Bounds from closed walks for the Falicov–Kimball model on the square lattice at n = 1

Spin-½ electrons move on an infinite two-dimensional lattice. The bond vectors, in the lattice basis, are (1,0), (0,1). Each site has four bonds.

  H = −Σ_bonds t↑ T↑_ij + Σ_sites U d_i,

with T↑_ij = c†_i↑ c_j↑ + h.c., n_i = n_i↑ + n_i↓ and d_i = n_i↑ n_i↓. Here t↑ = 1 and U = 4. There is n = 1 electron per site, with any magnetization, and e is the ground-state energy per site. What do closed walks prove about e and ⟨d⟩?

Bounds are rounded outwards (lower ones down, upper ones up). Gaps come from the printed bounds.

The Langer–Mattis bound. The lattice is bipartite, so averaging over particle–hole conjugation makes every ⟨n_iσ⟩ = ½. Then b_iσ = (2n_i,−σ − 1)c_iσ has {b, b†} = 1 and ⟨{c, b†}⟩ = 0, so c and b obey Pauli's principle as two orbitals would. Since d = (c†b + b†c)/4 + n_σ/2, H is quadratic in them apart from U/4 per site, and a level ε of the spin-up hopping matrix gives the block [[ε, 1], [1, 0]] for spin up, which takes all of U. Filling the negative levels gives
  e ≥ 1 − avg √(0.25ε² + 1),
where avg is the mean over that matrix's spectrum. Freezing the down spins on either sublattice, with equal probability, puts the up spins in a staggered potential ±2, so
  e ≤ 1 − avg √(0.25ε² + 1). The two expressions agree, so this is the exact energy.

The band is ε = −2 cos k₁ − 2 cos k₂. Let w count the walks of j steps to each site. Then Σw², averaged over the start, is M_2j = avg ε^2j.
  From the origin, by j:
    1: 1 on (−1,0), (0,−1), (0,1), (1,0). Σw² = 4.
    2: 4 on (0,0); 2 on (−1,−1), (−1,1), (1,−1), (1,1); 1 on (−2,0), (0,−2), (0,2), (2,0). Σw² = 36.
    3: 9 on (−1,0), (0,−1), (0,1), (1,0); 3 on (−2,−1), (−2,1), (−1,−2), (−1,2), (1,−2), (1,2), (2,−1), (2,1); 1 on (−3,0), (0,−3), (0,3), (3,0). Σw² = 400.
    4: 36 on (0,0); 24 on 4 sites; 16 on 4 sites; 6 on 4 sites; 4 on 8 sites; 1 on 4 sites. Σw² = 4900.
    5: 100 on 4 sites; 50 on 8 sites; 25 on 4 sites; 10 on 8 sites; 5 on 8 sites; 1 on 4 sites. Σw² = 63504.
    6: 400 on (0,0); 300 on 4 sites; 225 on 4 sites; 120 on 4 sites; 90 on 8 sites; 36 on 4 sites; 20 on 4 sites; 15 on 8 sites; 6 on 8 sites; 1 on 4 sites. Σw² = 853776.
So M_2 = 4, M_4 = 36, M_6 = 400, M_8 = 4900, M_10 = 63504 and M_12 = 853776.

In x = ε², the square root has negative even derivatives and positive odd ones. So Gauss's quadrature overestimates its mean, and Radau's, with an extra node at x = 0, underestimates it.
  One Gauss node, at M_2: e ≥ 1 − √(0.25 × 4 + 1) ≥ −0.4143.
  One Radau node, at M_4/M_2 = 9 with weight M_2²/M_4 = 4/9: 1 − (5/9) × 1 − (4/9)√(0.25 × 9 + 1) gives e ≤ −0.3567.
More nodes are zeros of the orthogonal polynomials P_(j+1) = εP_j − a_j P_(j−1), with a_j = 4, 5, 3.8, 409/95, 30095/7771, ≈4.1692. Numbers marked ≈ are rounded from exact fractions, which the later steps use. An equation with ≈ has rounded coefficients, and the nodes solve the exact one. Each sum is of weight × square root, and its bound is certified from unrounded values.
  Gauss, to M_6: 5x² − 64x + 76 = 0 at 1.32457 and 11.47543; 0.73643 × 1.15375 + 0.26357 × 1.96694 ≈ 1.36808, so e ≥ −0.3681.
  Radau, to M_8: 19x² − 325x + 1025 = 0 at 4.17084 and 12.93443; 0.39903 × 1.00000 + 0.43056 × 1.42923 + 0.17041 × 2.05757 ≈ 1.36503, so e ≤ −0.3650.
  Gauss, to M_10: 409x³ − 8580x² + 42339x − 24076 = 0 at 0.65216, 6.55429 and 13.77155; 0.58063 × 1.07844 + 0.29846 × 1.62437 + 0.12091 × 2.10782 ≈ 1.36584, so e ≥ −0.3659.
  Radau, to M_12: x³ − 25.147x² + 174.83x − 283.78 ≈ 0 at 2.333967, 8.487277 and 14.325956; 0.316254 × 1.000000 + 0.377862 × 1.258369 + 0.216487 × 1.766867 + 0.089397 × 2.140441 ≈ 1.365597, so e ≤ −0.3655.
Walks of 16 steps give −0.36567 ≤ e ≤ −0.36564, and of 24 or 32 steps give −0.36566 ≤ e ≤ −0.36565, in <0.1 s.

Anderson's bound instead spreads one cell of H − μN over equivalent terms of an operator h on the sites 01 02 10 11 12 21, numbered from 1, and takes its lowest level over all particle numbers. Sites are named by position, so 10 is the site at (1,0). The best weights, at μ = 2, round to
  h = −(T↑_14 + T↑_45)/2 − (T↑_34 + T↑_46)/2 + 4 d_4 − 2 n_4.
With 0, 1, 2, … electrons the lowest levels are about 0.00, −2.414, −2.414, −2.414, −2.414, −2.414, −2.414, −2.414, −2.414, −2.414, −2.414, −2.414, 0.00. The proved minimum gives e ≥ −2.41422 + 2 = −0.41422.
Below, U varies, and the best bounds' gap is relative to |upper bound|.
U | Langer–Mattis | cluster | upper bound | gap
1 | −0.63029 | −0.78078 | −0.62991 | 0.060%
2 | −0.51280 | −0.61804 | −0.51278 | last digit
4 | −0.36566 | −0.41422 | −0.36565 | last digit
8 | −0.22327 | −0.23607 | −0.22326 | last digit
16 | −0.12095 | −0.12311 | −0.12094 | last digit
The cluster is better in no row.

Thus, at U = 4, −0.36566 ≤ e ≤ −0.36565. The lower bound comes from walks of 32 steps, by a separate certificate that is not shown. Since e is concave in U with slope ⟨d⟩, the chord to U = 8 gives ⟨d⟩ ≥ (−0.22327 + 0.36565)/4 ≥ 0.035, and that to U = 2 gives ⟨d⟩ ≤ (−0.36565 + 0.51280)/2 ≤ 0.074. Uncertified, the exact formula's slope is 0.055, and a mean-field state with about the energy of the upper bound has 0.055.